Handy–Bessis bounds for the potential 1/r − 3r + r² (three dimensions, ℓ = 1)

A particle in three dimensions has H = ½p² + V(r), with V = 1/r − 3r + r² and ħ = m = 1. Its angular momentum is ℓ = 1. Bound the lowest level of this sector, E₀.

Bounds, including derived ones, are rounded outwards (lower ones down, upper ones up). Widths and widening factors come from the printed numbers, and keep two significant digits.

The reduced radial function u obeys −0.5u″ + Uu = Eu, with U = r⁻² + r⁻¹ − 3r + r², and vanishes at the origin like r². The lowest state has no node, so μₜ = ∫rᵗ Gu dr, with G = r², are the moments of a positive measure. For a test function Gh, (H − E)Gh = GR with
  R = −0.5h″ − 2r⁻¹h′ + (r² − 3r + r⁻¹ − E)h.
At E = E₀, ∫GRu dr = 0. Taking h = rᵗ gives
  μₜ₊₂ − 3μₜ₊₁ − Eμₜ + μₜ₋₁ − 0.5t(t + 3)μₜ₋₂ = 0
With μ₀ = 1, in terms of E, μ₁ and μ₋₁,
  μ₂ = E + 3μ₁ − μ₋₁
  μ₃ = −1 + 3E + 9μ₁ + Eμ₁ − μ₋₁
  μ₄ = 2 + 9E + E² + 26μ₁ + 6Eμ₁ − 3μ₋₁ − Eμ₋₁
  μ₅ = 6 + 25E + 6E² + 84μ₁ + 27Eμ₁ + E²μ₁ − 8μ₋₁ − 4Eμ₋₁

Their Hankel matrix must be positive, also when weighted by r⁻¹. For instance,
  μ₂ − μ₁² = E + 3μ₁ − μ₋₁ − μ₁² ≥ 0
  μ₁μ₃ − μ₂² = −E² − μ₁ − 3Eμ₁ + 2Eμ₋₁ + Eμ₁² + 5μ₁μ₋₁ − μ₋₁² ≥ 0
Where that fails, some h has R > 0, which the integral above forbids at E₀. At E = −1,
  h = r² − 8r + 17
  h′ = 2r − 8
  h″ = 2
  R = r⁴ − 11r³ + 42r² − 58r + 4 + 33r⁻¹
R is positive for r > 0, with minimum 0.35 at r ≈ 1.84. As h > 0 too, the local energy E + R/h exceeds E, and E₀ > −1 (Barta).
At E = 0,
  h = r⁴ − 11r³ + 41r² − 53r + 5.8
  h′ = 4r³ − 33r² + 82r − 53
  h″ = 12r² − 66r + 82
  R = r⁶ − 14r⁵ + 74r⁴ − 175r³ + 139.8r² + 122.6r − 258 + 111.8r⁻¹
R is positive for r > 0, with minimum 0.14 at r ≈ 2.56. Here h changes sign at r ≈ 0.120 and 3.05. Kept only where h < 0, so that hR < 0, the test function is a trial state of energy below E, so E₀ < 0.
The table has the best bounds found as more moments are used, each with an exactly checked h. Diagonalization guides the search for E. The interval's width is relative to the first excitation energy in this sector, E₁ − E₀ ≈ 1.84.

moments up to | matrix size | E₀ | width | seconds
r² | 2 | ≥ −1.63 | — | 0.02
r⁴ | 3 | ≥ −0.76 | — | 0.02
r⁶ | 4 | [−0.76, −0.13] | 0.34 | 0.03
r⁸ | 5 | [−0.48, −0.22] | 0.14 | 0.03
r¹⁰ | 6 | [−0.430, −0.365] | 0.035 | 0.03
r¹² | 7 | [−0.411, −0.3971] | 0.0076 | 0.04
r¹⁴ | 8 | [−0.4025, −0.3989] | 0.0020 | 0.05
r¹⁶ | 9 | [−0.4025, −0.40153] | 5.3×10⁻⁴ | 0.06
r²⁰ | 11 | [−0.401740, −0.401705] | 1.9×10⁻⁵ | 0.09
r²⁴ | 13 | [−0.40172480, −0.4017231] | 9.2×10⁻⁷ | 0.1
r²⁸ | 15 | [−0.40172456, −0.40172449] | 3.8×10⁻⁸ | 0.2

With moments up to r¹⁰: leaving out the matrix weighted by r⁻¹ widens the interval to [−0.53, 9.26], by a factor of 150. Any positive factor may multiply both the measure and the test function, which changes the recursion. With moments up to r¹⁰, and factors scaled to the diagonalized state's size:

factor | E₀ | width
exp(−0.5r) | [−0.433, −0.392] | 0.022
exp(−1.3r) | [−0.408, −0.375] | 0.018
exp(−3r) | [−0.408, −0.374] | 0.018
exp(−0.1r²) | [−0.418, −0.3983] | 0.011
exp(−0.3r²) | [−0.40194, −0.4001] | 0.0010
exp(−0.8r²) | ≤ −0.396 | —

With the factor exp(−0.3r²),
  R = −0.5h″ + (0.6r − 2r⁻¹)h′ + (0.82r² − 3r + 1.5 + r⁻¹ − E)h
  0.82μₜ₊₂ − 3μₜ₊₁ + [0.3(2t + 5) − E]μₜ + μₜ₋₁ − 0.5t(t + 3)μₜ₋₂ = 0
At E = −0.42,
  h = r⁴ − 8.5r³ + 20r² − 9.6r + 14.7
  h′ = 4r³ − 25.5r² + 40r − 9.6
  h″ = 12r² − 51r + 40
  R = 0.82r⁶ − 9.97r⁵ + 46.22r⁴ − 98.492r³ + 80.754r² + 28.208r − 81.376 + 33.9r⁻¹
R is positive for r > 0, with minimum 0.023 at r ≈ 2.05. Also h > 0, so E₀ > −0.42.
At E = −0.399,
  h = r⁶ − 13r⁵ + 60r⁴ − 114.9r³ + 108r² − 128.3r − 49
  h′ = 6r⁵ − 65r⁴ + 240r³ − 344.7r² + 216r − 128.3
  h″ = 30r⁴ − 260r³ + 720r² − 689.4r + 216
  R = 0.82r⁸ − 13.66r⁷ + 93.699r⁶ − 336.905r⁵ + 651.2r⁴ − 534.2211r³ − 275.488r² + 968.4783r − 761.351 + 207.6r⁻¹
R is positive for r > 0, with minimum 0.041 at r ≈ 2.44. Here h changes sign at r ≈ 4.43, so E₀ < −0.399.

moments up to | E₀ with this factor | width | seconds
r² | ≥ −0.73 | — | 0.01
r⁴ | [−0.70, −0.28] | 0.23 | 0.02
r⁶ | [−0.417, −0.31] | 0.058 | 0.03
r⁸ | [−0.414, −0.3997] | 0.0078 | 0.03
r¹⁰ | [−0.40194, −0.4001] | 0.0010 | 0.04
r¹² | [−0.40192, −0.401701] | 1.2×10⁻⁴ | 0.05
r¹⁴ | [−0.4017268, −0.401702] | 1.3×10⁻⁵ | 0.05
r¹⁶ | [−0.4017268, −0.40172428] | 1.4×10⁻⁶ | 0.05
r²⁰ | [−0.40172455, −0.40172452] | 1.6×10⁻⁸ | 0.09

E₀ is concave in the coefficient of r² in V, with slope ⟨r²⟩. The same method gives E₀ ≥ −0.482914 at 0.98 and E₀ ≥ −0.322419 at 1.02. The chords to E₀ ≤ −0.40172452 at 1 put ⟨r²⟩ in [3.965, 4.060], and diagonalization gives 4.012.

Let E* be the lowest level for ℓ = 2. With test functions r³ exp(−0.3r²) h,
  R = −0.5h″ + (0.6r − 3r⁻¹)h′ + (0.82r² − 3r + 2.1 + r⁻¹ − E)h
  0.82μₜ₊₂ − 3μₜ₊₁ + [0.3(2t + 7) − E]μₜ + μₜ₋₁ − 0.5t(t + 5)μₜ₋₂ = 0
  μ₂ = (−105 + 50E + 150μ₁ − 50μ₋₁)/41
  μ₃ = (−17800 + 7500E + 16965μ₁ + 2050Eμ₁ − 1350μ₋₁)/1681
  μ₄ = (−1371325 + 571500E + 102500E² + 1445950μ₁ + 615000Eμ₁ + 135750μ₋₁ − 102500Eμ₋₁)/68921
At E = 0.19,
  h = r⁴ − 7.6r³ + 15r² − 4r + 17
  h′ = 4r³ − 22.8r² + 30r − 4
  h″ = 12r² − 45.6r + 30
  R = 0.82r⁶ − 9.232r⁵ + 39.41r⁴ − 75.476r³ + 46.99r² + 45.16r − 76.53 + 29r⁻¹
R is positive for r > 0, with minimum 0.055 at r ≈ 1.96. Also h > 0, so E* > 0.19.
At E = 0.3,
  h = r⁴ − 40r³ + 600r² − 1720r + 50
  h′ = 4r³ − 120r² + 1200r − 1720
  h″ = 12r² − 240r + 1200
  R = 0.82r⁶ − 35.8r⁵ + 616.2r⁴ − 3353.4r³ + 6943r² − 3198r − 5830 + 5210r⁻¹
R is positive for r > 0, with minimum 1.4 at r ≈ 1.42. Here h changes sign at r ≈ 0.0294 and 3.65, so E* < 0.3.
Moments up to r²⁰ put E* in [0.20931679, 0.20931682], and E* − E₀ in [0.61104131, 0.61104137].